A rotor, row by row in Fourier space

(a) A particle on a ring has H = (p − 1/4)² + V on 2π-periodic functions, with p = −i d/dθ and V = −cos θ − cos 2θ. Enclose its lowest energy E₀.
(b) As in (a), with V = −6 cos θ − cos 2θ.
(c) As in (a), with V = −10 cos θ − cos 2θ.

Bounds are rounded outwards (lower ones down, upper ones up). Gaps and percentages come from the rounded numbers as printed.

(a) On e^(inθ), H has the diagonal dₙ = (n − 1/4)², with −1/2 at distance 1 and −1/2 at distance 2. For weights wₙ > 0, 2|ab| ≤ ta² + b²/t with t = wₘ/wₙ on each link shows that H ≥ E if (dₙ − E)wₙ ≥ Σ|Hₙₘ|wₘ, summed over m ≠ n, in every row. Start from w = 1 and raise the weights to the least integers that work.

For E = −1 the weights are 2, 4, 3, 2 at n = −1, …, 2:
  n = −1: (41/16)·2 = 41/8 ≥ (1/2)(1 + 4) + (1/2)(1 + 3) = 9/2
  n = 0: (17/16)·4 = 17/4 ≥ (1/2)(2 + 3) + (1/2)(1 + 2) = 4
  n = 1: (25/16)·3 = 75/16 ≥ (1/2)(4 + 2) + (1/2)(2 + 1) = 9/2
  n = 2: (65/16)·2 = 65/8 ≥ (1/2)(3 + 1) + (1/2)(4 + 1) = 9/2
Further out w = 1, the left side is at least 97/16 and the right at most 4. So E₀ ≥ −1.

For E = −7/10 the weights are 4, 12, 29, 20, 7, 2 at n = −2, …, 3:
  n = −2: (461/80)·4 = 461/20 ≥ (1/2)(1 + 12) + (1/2)(1 + 29) = 43/2
  n = −1: (181/80)·12 = 543/20 ≥ (1/2)(4 + 29) + (1/2)(1 + 20) = 27
  n = 0: (61/80)·29 = 1769/80 ≥ (1/2)(12 + 20) + (1/2)(4 + 7) = 43/2
  n = 1: (101/80)·20 = 101/4 ≥ (1/2)(29 + 7) + (1/2)(12 + 2) = 25
  n = 2: (301/80)·7 = 2107/80 ≥ (1/2)(20 + 2) + (1/2)(29 + 1) = 26
  n = 3: (661/80)·2 = 661/40 ≥ (1/2)(7 + 1) + (1/2)(20 + 1) = 29/2
Further out w = 1, the left side is at least 901/80 and the right at most 9. So E₀ ≥ −7/10 = −0.7.

The amplitudes 2, 5, 13, 9, 3, 1 from n = −2 give E₀ ≤ [81/4 + 625/16 + 169/16 + 729/16 + 441/16 + 121/16 − (10 + 65 + 117 + 27 + 3) − (26 + 45 + 39 + 9)]/(4 + 25 + 169 + 81 + 9 + 1) = −3047/4624 < −0.658.

So −0.700 ≤ E₀ ≤ −0.658, a gap of 3.2% of the zero-point energy (1.33). Numerically (uncertified) E₀ ≈ −0.6701. On the same scale the lower bounds −1.000 and −0.700 miss it by 25% and 2.2%, and the upper by 0.91%.

(b) On e^(inθ), H has the diagonal dₙ = (n − 1/4)², with −3 at distance 1 and −1/2 at distance 2.

For E = −16/3 the weights are 3, 6, 8, 7, 4, 2 at n = −2, …, 3:
  n = −2: (499/48)·3 = 499/16 ≥ 3(1 + 6) + (1/2)(1 + 8) = 51/2
  n = −1: (331/48)·6 = 331/8 ≥ 3(3 + 8) + (1/2)(1 + 7) = 37
  n = 0: (259/48)·8 = 259/6 ≥ 3(6 + 7) + (1/2)(3 + 4) = 85/2
  n = 1: (283/48)·7 = 1981/48 ≥ 3(8 + 4) + (1/2)(6 + 2) = 40
  n = 2: (403/48)·4 = 403/12 ≥ 3(7 + 2) + (1/2)(8 + 1) = 63/2
  n = 3: (619/48)·2 = 619/24 ≥ 3(4 + 1) + (1/2)(7 + 1) = 19
Further out w = 1, the left side is at least 763/48 and the right at most 31/2. So E₀ ≥ −16/3 > −5.334.

For E = −79/16 the weights are 2, 5, 16, 38, 57, 50, 26, 9, 3 at n = −4, …, 4:
  n = −4: 23·2 = 46 ≥ 3(1 + 5) + (1/2)(1 + 16) = 53/2
  n = −3: (31/2)·5 = 155/2 ≥ 3(2 + 16) + (1/2)(1 + 38) = 147/2
  n = −2: 10·16 = 160 ≥ 3(5 + 38) + (1/2)(2 + 57) = 317/2
  n = −1: (13/2)·38 = 247 ≥ 3(16 + 57) + (1/2)(5 + 50) = 493/2
  n = 0: 5·57 = 285 ≥ 3(38 + 50) + (1/2)(16 + 26) = 285
  n = 1: (11/2)·50 = 275 ≥ 3(57 + 26) + (1/2)(38 + 9) = 545/2
  n = 2: 8·26 = 208 ≥ 3(50 + 9) + (1/2)(57 + 3) = 207
  n = 3: (25/2)·9 = 225/2 ≥ 3(26 + 3) + (1/2)(50 + 1) = 225/2
  n = 4: 19·3 = 57 ≥ 3(9 + 1) + (1/2)(26 + 1) = 87/2
Further out w = 1, the left side is at least 55/2 and the right at most 17. So E₀ ≥ −79/16 > −4.938.

The amplitudes 1, 4, 9, 13, 11, 6, 2 from n = −3 give E₀ ≤ [169/16 + 81 + 2025/16 + 169/16 + 1089/16 + 441/4 + 121/4 − 6(4 + 36 + 117 + 143 + 66 + 12) − (9 + 52 + 99 + 78 + 22)]/(1 + 16 + 81 + 169 + 121 + 36 + 4) = −8363/1712 < −4.884.

So −4.938 ≤ E₀ ≤ −4.884, a gap of 2.6% of the zero-point energy (2.10). Numerically (uncertified) E₀ ≈ −4.9049. On the same scale the lower bounds −5.334 and −4.938 miss it by 20% and 1.6%, and the upper by 1.0%.

(c) On e^(inθ), H has the diagonal dₙ = (n − 1/4)², with −5 at distance 1 and −1/2 at distance 2.

For E = −9 the weights are 2, 4, 7, 9, 8, 5, 3 at n = −3, …, 3:
  n = −3: (313/16)·2 = 313/8 ≥ 5(1 + 4) + (1/2)(1 + 7) = 29
  n = −2: (225/16)·4 = 225/4 ≥ 5(2 + 7) + (1/2)(1 + 9) = 50
  n = −1: (169/16)·7 = 1183/16 ≥ 5(4 + 9) + (1/2)(2 + 8) = 70
  n = 0: (145/16)·9 = 1305/16 ≥ 5(7 + 8) + (1/2)(4 + 5) = 159/2
  n = 1: (153/16)·8 = 153/2 ≥ 5(9 + 5) + (1/2)(7 + 3) = 75
  n = 2: (193/16)·5 = 965/16 ≥ 5(8 + 3) + (1/2)(9 + 1) = 60
  n = 3: (265/16)·3 = 795/16 ≥ 5(5 + 1) + (1/2)(8 + 1) = 69/2
Further out w = 1, the left side is at least 369/16 and the right at most 23. So E₀ ≥ −9.

For E = −137/16 the weights are 2, 6, 15, 30, 41, 37, 22, 9, 3 at n = −4, …, 4:
  n = −4: (213/8)·2 = 213/4 ≥ 5(1 + 6) + (1/2)(1 + 15) = 43
  n = −3: (153/8)·6 = 459/4 ≥ 5(2 + 15) + (1/2)(1 + 30) = 201/2
  n = −2: (109/8)·15 = 1635/8 ≥ 5(6 + 30) + (1/2)(2 + 41) = 403/2
  n = −1: (81/8)·30 = 1215/4 ≥ 5(15 + 41) + (1/2)(6 + 37) = 603/2
  n = 0: (69/8)·41 = 2829/8 ≥ 5(30 + 37) + (1/2)(15 + 22) = 707/2
  n = 1: (73/8)·37 = 2701/8 ≥ 5(41 + 22) + (1/2)(30 + 9) = 669/2
  n = 2: (93/8)·22 = 1023/4 ≥ 5(37 + 9) + (1/2)(41 + 3) = 252
  n = 3: (129/8)·9 = 1161/8 ≥ 5(22 + 3) + (1/2)(37 + 1) = 144
  n = 4: (181/8)·3 = 543/8 ≥ 5(9 + 1) + (1/2)(22 + 1) = 123/2
Further out w = 1, the left side is at least 249/8 and the right at most 25. So E₀ ≥ −137/16 > −8.563.

The amplitudes 2, 5, 11, 15, 13, 8, 3, 1 from n = −3 give E₀ ≤ [169/4 + 2025/16 + 3025/16 + 225/16 + 1521/16 + 196 + 1089/16 + 225/16 − 10(10 + 55 + 165 + 195 + 104 + 24 + 3) − (22 + 75 + 143 + 120 + 39 + 8)]/(4 + 25 + 121 + 225 + 169 + 64 + 9 + 1) = −13925/1648 < −8.449.

So −8.563 ≤ E₀ ≤ −8.449, a gap of 4.5% of the zero-point energy (2.53). Numerically (uncertified) E₀ ≈ −8.4718. On the same scale the lower bounds −9.000 and −8.563 miss it by 21% and 3.6%, and the upper by 0.90%.